The order of the levels of the cut-off Coulomb potential

In the continuum in three dimensions, H = −½∇² + V(r) in atomic units, with V(r) = −1/(r + 2). A level's label starts with its number of radial nodes plus ℓ + 1. In what order do the lowest levels come, and how short a proof does each step have?

Bounds are rounded outwards (lower ones down, upper ones up), and each staircase's heights away from the curve that it bounds, sometimes with an extra margin. Gaps between levels come from the printed numbers.

At a fixed energy ε, w = √r times the radial function obeys w″ = Qw in the variable ln r, with Q = (ℓ + ½)² + 2r²(V − ε). By Sturm's theorem its zeros count the sector's levels below ε, and raising Q can only remove zeros. So a staircase above Q can prove that one level is below ε, and a staircase below Q that the next is above. The table lists consecutive levels from a validated integration, with the running number of states, not counting spin. It then gives the gap to the next level, between the middles of their intervals and relative to the lower one's binding energy, a separating ε, and the fewest steps found for the two staircases, with at most 60 each and round radii.

level | E between | states | gap | ε | steps
1s | −0.1251 and −0.1249 | 1 | 47% | −0.08 | 5 + 3
2p | −0.06574 and −0.06573 | 4 | 17% | −0.06 | 12 + 18
2s | −0.05448 and −0.05447 | 5 | 29% | −0.043 | 9 + 5
3d | −0.03879 and −0.03878 | 10 | 9.1% | −0.037 | 18 + 28
3p | −0.03527 and −0.03526 | 13 | 13% | −0.033 | 24 + 33
3s | −0.03065 and −0.03064 | 14 | 19% | −0.027 | 20 + 5
4f | −0.02498 and −0.02497 | 21 | 5.1% | −0.0246 | 42 + 32
4d | −0.02371 and −0.02370 | 26 | 7.3% | −0.0228 | 34 + 53
4p | −0.02199 and −0.02198 | 29 | – | – | –

Two of these pairs of staircases are written out below. On a step of height ±k², let a be k times its length in ln r. Then y = w′/w becomes k(y + k tanh a)/(k + y tanh a) for +k², and k(y − k tan a)/(k + y tan a) for −k². A finite first step starts w at y = k, and the last step adds a zero if it's entered with y < −k. A wall is an infinitely high step, which starts w at zero or ends the count. Each row gives the radius where a step ends, its height (proved in interval arithmetic), a, the new y and the zeros so far. The proof itself uses unrounded a and y.

For 2p < −0.06, Q = 2.25 + 0.12r² − 2r²/(2 + r), and a staircase above Q must give at least one zero:
r | height | a | y | zeros
1.9 | 2.26 | – | 1.503 | 0
2.85 | 0.84 | 0.3716 | 1.155 | 0
3.7 | −0.12 | 0.09042 | 0.8631 | 0
4.5 | −0.91 | 0.1867 | 0.5832 | 0
5.4 | −1.55 | 0.2270 | 0.2667 | 0
6.4 | −2.13 | 0.2480 | −0.09820 | 0
9.6 | −2.58 | 0.6513 | −1.387 | 0
11.5 | −1.47 | 0.2189 | −2.223 | 0
13.5 | 0.61 | 0.1252 | −3.293 | 0
17 | 6.51 | 0.5882 | −6.119 | 0
25 | 30.96 | 2.146 | 10.07 | 1
∞ | wall | – | – | 1

For 2s > −0.06, Q = 0.25 + 0.12r² − 2r²/(2 + r), and a staircase below Q must give at most one zero:
r | height | a | y | zeros
0.28 | 0.19 | – | 0.4359 | 0
0.56 | 0.04 | 0.1386 | 0.3564 | 0
0.81 | −0.14 | 0.1381 | 0.2688 | 0
1.1 | −0.39 | 0.1911 | 0.1366 | 0
1.35 | −0.62 | 0.1613 | 0.008309 | 0
1.6 | −0.87 | 0.1585 | −0.1406 | 0
1.9 | −1.17 | 0.1859 | −0.3526 | 0
2.25 | −1.53 | 0.2091 | −0.6547 | 0
2.65 | −1.93 | 0.2273 | −1.096 | 0
3.2 | −2.46 | 0.2958 | −1.999 | 0
4 | −3.17 | 0.3973 | −5.192 | 0
11 | −4.88 | 2.235 | −0.5915 | 1
12.5 | −3.85 | 0.2508 | −1.186 | 1
14 | −2.56 | 0.1813 | −1.712 | 1
16 | −0.74 | 0.1149 | −2.351 | 1
19 | 2.52 | 0.2728 | −3.183 | 1
24 | 9.18 | 0.7078 | −3.715 | 1
∞ | 25.06 | – | k ≈ 5.006 | 1

For 3s < −0.027, Q = 0.25 + 0.054r² − 2r²/(2 + r), and a staircase above Q must give at least three zeros:
r | height | a | y | zeros
0.45 | 0.3 | – | 0.5477 | 0
0.85 | 0.1 | 0.2011 | 0.4543 | 0
1.15 | −0.2 | 0.1352 | 0.3457 | 0
1.5 | −0.5 | 0.1879 | 0.1933 | 0
1.9 | −0.9 | 0.2243 | −0.02205 | 0
2.3 | −1.4 | 0.2261 | −0.2954 | 0
2.75 | −1.9 | 0.2463 | −0.6786 | 0
3.4 | −2.5 | 0.3355 | −1.446 | 0
6.5 | −3.4 | 1.195 | 6.197 | 1
8.2 | −7.4 | 0.6320 | 1.576 | 1
10 | −9.3 | 0.6052 | −0.3930 | 1
13 | −11 | 0.8702 | −5.033 | 1
23.5 | −13.1 | 2.143 | 0.1862 | 2
26.5 | −11.1 | 0.4003 | −1.195 | 2
29 | −8.5 | 0.2628 | −2.225 | 2
32 | −4.6 | 0.2111 | −3.452 | 2
35 | 0.2 | 0.04008 | −4.972 | 2
40 | 10.5 | 0.4327 | −9.746 | 2
55 | 57.5 | 2.415 | 8.620 | 3
∞ | wall | – | – | 3

For 4f > −0.027, Q = 12.25 + 0.054r² − 2r²/(2 + r), and a staircase below Q must give no zeros:
r | height | a | y | zeros
8.8 | 2.09 | – | 1.446 | 0
12.5 | −0.87 | 0.3274 | 0.7396 | 0
27 | −2.67 | 1.258 | −1.799 | 0
35 | 1.33 | 0.2993 | −2.677 | 0
∞ | 12.18 | – | k ≈ 3.490 | 0